An electron in an orthorhombic nanocrystal with 20 facets

In nm, the crystal is cut out by x ≤ 6, y ≤ 5, x + y ≤ 7, y + z ≤ 8 and x + y + z ≤ 11, with their images under all sign changes. Bound the lowest eigenvalue λ of the continuum −∇² with hard walls, and the confinement energy 38.1λ/m meV for an effective mass of m = 0.04 electron masses.

Bounds are rounded outwards (lower ones down, upper ones up). Gaps, percentages and energies in meV come from the printed bounds.

facet | copies | corners | area | distance from (0, 0, 0) | copies×area/distance
x = 6 | 2 | (6, −1, −4), (6, 0, −5), (6, 1, −4), (6, 1, 4), (6, 0, 5), (6, −1, 4) | 18 | 6 | 6
y = 5 | 2 | (−2, 5, −3), (−2, 5, 3), (2, 5, 3), (2, 5, −3) | 24 | 5 | 48/5
x + y = 7 | 4 | (6, 1, −4), (3, 4, −4), (2, 5, −3), (2, 5, 3), (3, 4, 4), (6, 1, 4) | 31√2 | 7√2/2 | 248/7
y + z = 8 | 4 | (−2, 5, 3), (−3, 4, 4), (−3, 0, 8), (3, 0, 8), (3, 4, 4), (2, 5, 3) | 29√2 | 4√2 | 29
x + y + z = 11 | 8 | (6, 0, 5), (6, 1, 4), (3, 4, 4), (3, 0, 8) | 15√3/2 | 11√3/3 | 180/11

The volume is 72 + 80 + 868/3 + 928/3 + 220 = 2912/3, and a ball of that volume has a lower level (Faber–Krahn), so λ ≥ 0.2616. A trial state that is constant on scaled copies of the surface gives λ ≤ π²Σ(area/distance)/(3×volume) ≈ π²×96.3922/(3×970.667), at most 0.3268.

The section at height z or −z has the area S = 88 for 0 ≤ z ≤ 3, 94 + 4z − 2z² for 3 ≤ z ≤ 4, 174 − 24z for 4 ≤ z ≤ 5 and 224 − 44z + 2z² for 5 ≤ z ≤ 8. By Faber–Krahn in the plane it costs at least V = (2.4048255…)²π/S, so the lowest level of −f″ + Vf is a lower bound. With each slab's least V, integrate −f″ + Vf = 0.261f downwards from f(8) = 0:

down to z | largest S | V ≥ | −f′/f
7.5 | 6.500 | 2.79 | 2.40
7 | 14.00 | 1.29 | 1.37
6.5 | 22.50 | 0.807 | 0.984
6 | 32.00 | 0.567 | 0.766
5.5 | 42.50 | 0.427 | 0.615
5 | 54.00 | 0.336 | 0.500
4.5 | 66.00 | 0.275 | 0.406
4 | 78.00 | 0.232 | 0.325
3.5 | 83.50 | 0.217 | 0.260
3 | 88.00 | 0.206 | 0.206
2.5 | 88.00 | 0.206 | 0.162
2 | 88.00 | 0.206 | 0.124
1.5 | 88.00 | 0.206 | 0.091
1 | 88.00 | 0.206 | 0.060
0.5 | 88.00 | 0.206 | 0.032
0 | 88.00 | 0.206 | 0.0039

With no node and f still growing at the middle, λ ≥ 0.261. Among states even under x → −x, y → −y and z → −z, Liu's Crouzeix–Raviart bound (9866 faces) puts the first two levels above 0.273 and 0.701. Given the second, Lehmann–Goerisch turns each Ritz upper bound into a lower one, here with polynomials on 90 tetrahedra:

degree | functions | lower | upper | gap/upper | time
2 | 121 | 0.2854 | 0.2920 | 2.3% | 20 ms
3 | 405 | 0.28792 | 0.28822 | 0.10% | 40 ms
4 | 958 | 0.288029 | 0.288094 | 0.023% | 80 ms
6 | 3231 | 0.2880572 | 0.2880669 | 0.0034% | 0.6 s

With 0.2880572 ≤ λ ≤ 0.2880669, the energy is 274.374 to 274.384 meV, of which Faber–Krahn proves 91% and the slices 91%. The lowest level that is odd under x → −x lies in [0.58385, 0.58409], by the same method, so it is 281.73 to 281.98 meV higher. The lowest level that is odd under y → −y lies in [0.67032, 0.67061], by the same method, so it is 364.09 to 364.39 meV higher. The lowest level that is odd under z → −z lies in [0.49835, 0.49850], by the same method, so it is 200.29 to 200.45 meV higher.